Magnetization steps of spins 1/2 on a 10-site fragment of the triangular lattice

All 10 sites have spin s = 1/2. H = Σ J Sᵢ·Sⱼ over 13 bonds:
J = 1 on 1–2, 1–3, 2–3, 3–4, 4–5, 4–6, 5–6, 5–7, 6–7, 7–8, 8–9, 8–10, 9–10
Bound the lowest energy E(S) of each total spin. With M the total Sᶻ, which M are provably the ground state's in H − hM?

Bounds on E(S) are rounded outwards (lower ones down, upper ones up). Gaps, steps and percentages come from the printed numbers.

The polarized state has E(5) = 13×0.25 = 3.25. A magnon Σ uᵢS⁻ᵢ lowers this by ε if εuᵢ = Σⱼ J sⱼ(uᵢ − uⱼ). Here Σⱼ J sⱼ is 1 on {1,2,9,10} and 1.5 on {3…8}, which leads to ε(ε − 3/2)²(ε − 2)(ε − 5/2)(ε² − 2ε + 1/2)(ε³ − (7/2)ε² + 3ε − 1/4) = 0. The largest ε is 2.5. Magnons are bosons whose hard cores and SᶻSᶻ repulsion (J > 0) only raise the energy, so E(5 − k) ≥ 3.25 − 2.5k, and ε is the saturation field. A mode with this ε has u = 6 on {4,7}, 1 on {1,2,9,10} and −4 on {3,5,6,8}.

For S = 2, split H − (23/18)M into solvable pieces, whose minima add up to a lower bound. S(A) sums the spins on the sites A, and a ⊗ b → c gives the sizes of two spins and of their sum. M′ is a piece's own M:
  (4/9) S₁·S₂ − (4/9)M′ is least at 1/2 ⊗ 1/2 → 0: (4/9)×(−3/4) − (4/9)×0 = −1/3; likewise S₉·S₁₀
  (4/9) S₃·S₄ − (4/9)M′ is least at 1/2 ⊗ 1/2 → 0: (4/9)×(−3/4) − (4/9)×0 = −1/3; likewise S₇·S₈
  (4/9) S₃·S(1,2,4) is least at 1/2 ⊗ 3/2 → 1: (4/9)×(−5/4) = −5/9; likewise S₈·S(7,9,10)
  (1/9) S₄·S(3,5,6) is least at 1/2 ⊗ 3/2 → 1: (1/9)×(−5/4) = −5/36; likewise S₇·S(5,6,8)
  (5/18) S(1,2,3)² − (5/6)M′ is least at spin 1/2: (5/18)×(3/4) − (5/6)×(1/2) = −5/24; likewise S(8,9,10)²
  (1/4) S(4,5,6)² − (4/9)M′ is least at spin 1/2: (1/4)×(3/4) − (4/9)×(1/2) = −5/144; likewise S(5,6,7)²
  (7/18) S(4,7)·S(5,6) − (7/18)M′ is least at 1 ⊗ 1 → 0: (7/18)×(−2) − (7/18)×0 = −7/9
Bonds in several pieces get their full J: 5/9 + 4/9 = 1 on 1–2, 1–3; 2×4/9 + 1/9 = 1 on 3–4; 1/2 + 7/18 + 1/9 = 1 on 4–5; 2×1/2 = 1 on 5–6 (and bonds equivalent by symmetry). The pieces' fields total 5/6 + 4/9 = 23/18 on 1, 2, 3, 8, 9, 10; 2×4/9 + 7/18 = 23/18 on 4, 5, 6, 7. Subtract the squares' s(s+1) terms, 19/8. The sum is −2×1/3 − 2×1/3 − 2×5/9 − 2×5/36 − 2×5/24 − 2×5/144 − 7/9 − 19/8 = −229/36, so at M = S, E(S) ≥ −229/36 + (23/18)S.

A moment bound minimizes ⟨H⟩ requiring only ⟨O†O⟩ ≥ 0 for spin polynomials O of a given degree (at degree 3, scalars and vectors on connected sites), and that S² acts as S(S+1) in the moments used. From degree 2 it also uses two facts about a sector's lowest state: ⟨[H, Sᵢ·Sⱼ×Sₖ]⟩ = 0, and ⟨[O, [H, O]]⟩ ≥ 0 for O = Σ c Sᵢ·Sⱼ. At S = 2 the sizes are 14 (<0.1 s), 123 (0.1 s) and 191 (0.2 s) moments. Certified bounds on E(S), with the pieces retuned for each S:
S | multiplets | magnons ≥ | pieces ≥ | degree 1 ≥ | degree 2 ≥ | degree 3 ≥ | trial ≤
4 | 9 | 0.750 | 0.625 | −2.595 | 0.749 | 0.749 | 0.750
3 | 35 | −1.750 | −1.917 | −4.001 | −1.397 | −1.372 | −1.364
2 | 75 | −4.250 | −3.806 | −5.001 | −2.821 | −2.755 | −2.749
1 | 90 | −6.750 | −4.250 | −5.667 | −3.703 | −3.702 | −3.701
0 | 42 | −9.250 | −4.250 | −6.001 | −3.751 | −3.751 | −3.749

Relative to the spectrum's width, about 3.25 + 3.749 = 6.999, the worst gaps to the trial energies are 79% for magnons (at S = 0), 15% for pieces (at S = 2), 48% for degree 1 (at S = 4), 1.0% for degree 2 (at S = 2) and 0.11% for degree 3 (at S = 3).

M = S is lowest wherever its trial energy − hS is below the lower bound − hS′ of every other spin S′. That proves these steps below saturation:
  M = 0 between h = 0 and −3.702 + 3.749 = 0.047
  M = 1 between h = −3.701 + 3.751 = 0.05 and −2.755 + 3.701 = 0.946
  M = 2 between h = −2.749 + 3.702 = 0.953 and −1.372 + 2.749 = 1.377
  M = 3 between h = −1.364 + 2.755 = 1.391 and 0.75 + 1.364 = 2.114
  M = 4 between h = 0.75 + 1.372 = 2.122 and 3.25 − 0.75 = 2.5
The widest of these, at 1/5 of the full M, spans 36% of the saturation field.